Anisotropic two-mode Rabi model with a Kerr term: lowest level of a sector

A doublet (σz = ±1, σ₊ = σ₋† = |↑⟩⟨↓|) couples to untruncated oscillators a and b. In units of a's quantum,
H = a†a + b†b + 0.25σz + 0.5a†²a² + 0.3(abσ₊ + a†b†σ₋) + 0.4(a†b†σ₊ + abσ₋).
Enclose the lowest energy E among the states that H connects to |0,0,↓⟩ (no quanta in a, none in b).

Bounds are rounded outwards (lower ones down, upper ones up). Gaps, misses and percentage errors come from the printed numbers.

abσ₊ annihilates |0,0,↓⟩, and a†b†σ₊ and a†b†σ₋ alternately generate |0,0,↓⟩, |1,1,↑⟩, |2,2,↓⟩, |3,3,↑⟩, |4,4,↓⟩, …. In this chain d(n) = ⟨n|H|n⟩ and β(n) = ⟨n−1|H|n⟩², counting sites from 0.
|2j,2j,↓⟩: d(2j) = 2j + 2j − 0.25 + 0.5(2j)(2j−1) = 2j² + 3j − 0.25, β(2j) = 0.09(2j)².
|2j+1,2j+1,↑⟩: d(2j+1) = (2j+1) + (2j+1) + 0.25 + 0.5(2j+1)(2j) = 2j² + 5j + 2.25, β(2j+1) = 0.16(2j+1)².
Thus d = −0.25, 2.25, 4.75, 9.25, 13.75, 20.25, 26.75, 35.25, … and β = 0, 0.16, 0.36, 1.44, 1.44, 4, 3.24, 7.84, ….

For any weight q > 0, a link can lower the energy by at most qψ(n)² + (β/q)ψ(n−1)², by a completed square. So H ≥ diag R, with R(n) = d(n) − q(n) − β(n+1)/q(n+1) and q(0) = 0. The weights q(2j) = 2(2j) and q(2j+1) = 2(2j+1) give
R(2j) = 2j² + 3j − 0.25 − 2(2j) − 0.08(2j+1) = 2j² − 1.16j − 0.33,
R(2j+1) = 2j² + 5j + 2.25 − 2(2j+1) − 0.045(2j+2) = 2j² + 0.91j + 0.16.
So R = −0.33, 0.16, 0.51, 3.07, 5.35, … and E ≥ R(0) = −0.33.

Now keep sites 0 to 3 exact. Beyond site 3, R(n) ≥ R(4) = 5.35 ≥ x = −0.3144, so there the pivots of H − x, eliminated inwards by p(n) = d(n) − x − β(n+1)/p(n+1), are at least q(n). From q(4) = 8, rounding down:
p(3): 9.5644 − 1.44/8 → 9.3844
p(2): 5.0644 − 1.44/9.3844 → 4.9109
p(1): 2.5644 − 0.36/4.9109 → 2.491
p(0): 0.0644 − 0.16/2.491 → 0.0001
All are positive, so E ≥ −0.3144. The state ψ = (50, −8, 1) has Σψ² = 2565 and Σdψ² = −625 + 144 + 4.75 = −476.25, and the links subtract 2(400√0.16 + 8√0.36) ≥ 329.6, so ⟨H⟩ ≤ (−476.25 − 329.6)/2565 ≤ −0.3141.

The coupling lowers the level by S = d(0) − E ≈ 0.0642. Each row is a separate certificate, whose pivots keep more digits than the worked ones.
last site kept | lower (pivots) | upper (chain cut there) | gap/S | time
1 | −0.3147 | −0.3124 | 0.036 | 4 ms
2 | −0.314267 | −0.314177 | 0.0014 | 3 ms
3 | −0.3142332 | −0.3142320 | 1.9e-5 | 3 ms
4 | −0.314232710 | −0.314232691 | 3.0e-7 | 4 ms

The bound −0.33 misses by 25% of S, of which 80% is ⟨R⟩ − R(0) and 20% the dropped squares. Uncertified, ⟨a†a⟩ ≈ 0.0259, ⟨b†b⟩ ≈ 0.0259 and ⟨σz⟩ ≈ −0.950.

Second-order perturbation theory about site 0 gives −0.25 − 0.16/2.5 ≈ −0.314000, which is too high by 0.36% of S. Fourth order adds (0.16/2.5²)(0.16/2.5 − 0.36/5) ≈ −0.000205, and the sum, −0.314205, is too high by 0.043% of S. Without the odd links (rotating-wave approximation) the lowest level is the unpaired |0,0,↓⟩, at −0.25, which is too high by 100% of S.

With the couplings scaled by λ, new round weights, and the miss and S taken from each row's upper bound:
λ | bound from the least R | E | its miss/S
0.25 | −0.255000 | [−0.254001, −0.254000] | 25%
0.5 | −0.27000 | [−0.26602, −0.26601] | 25%
1.5 | −0.4300 | [−0.3954, −0.3953] | 24%
2 | −0.5700 | [−0.5112, −0.5111] | 23%
3 | −0.970 | [−0.865, −0.864] | 17%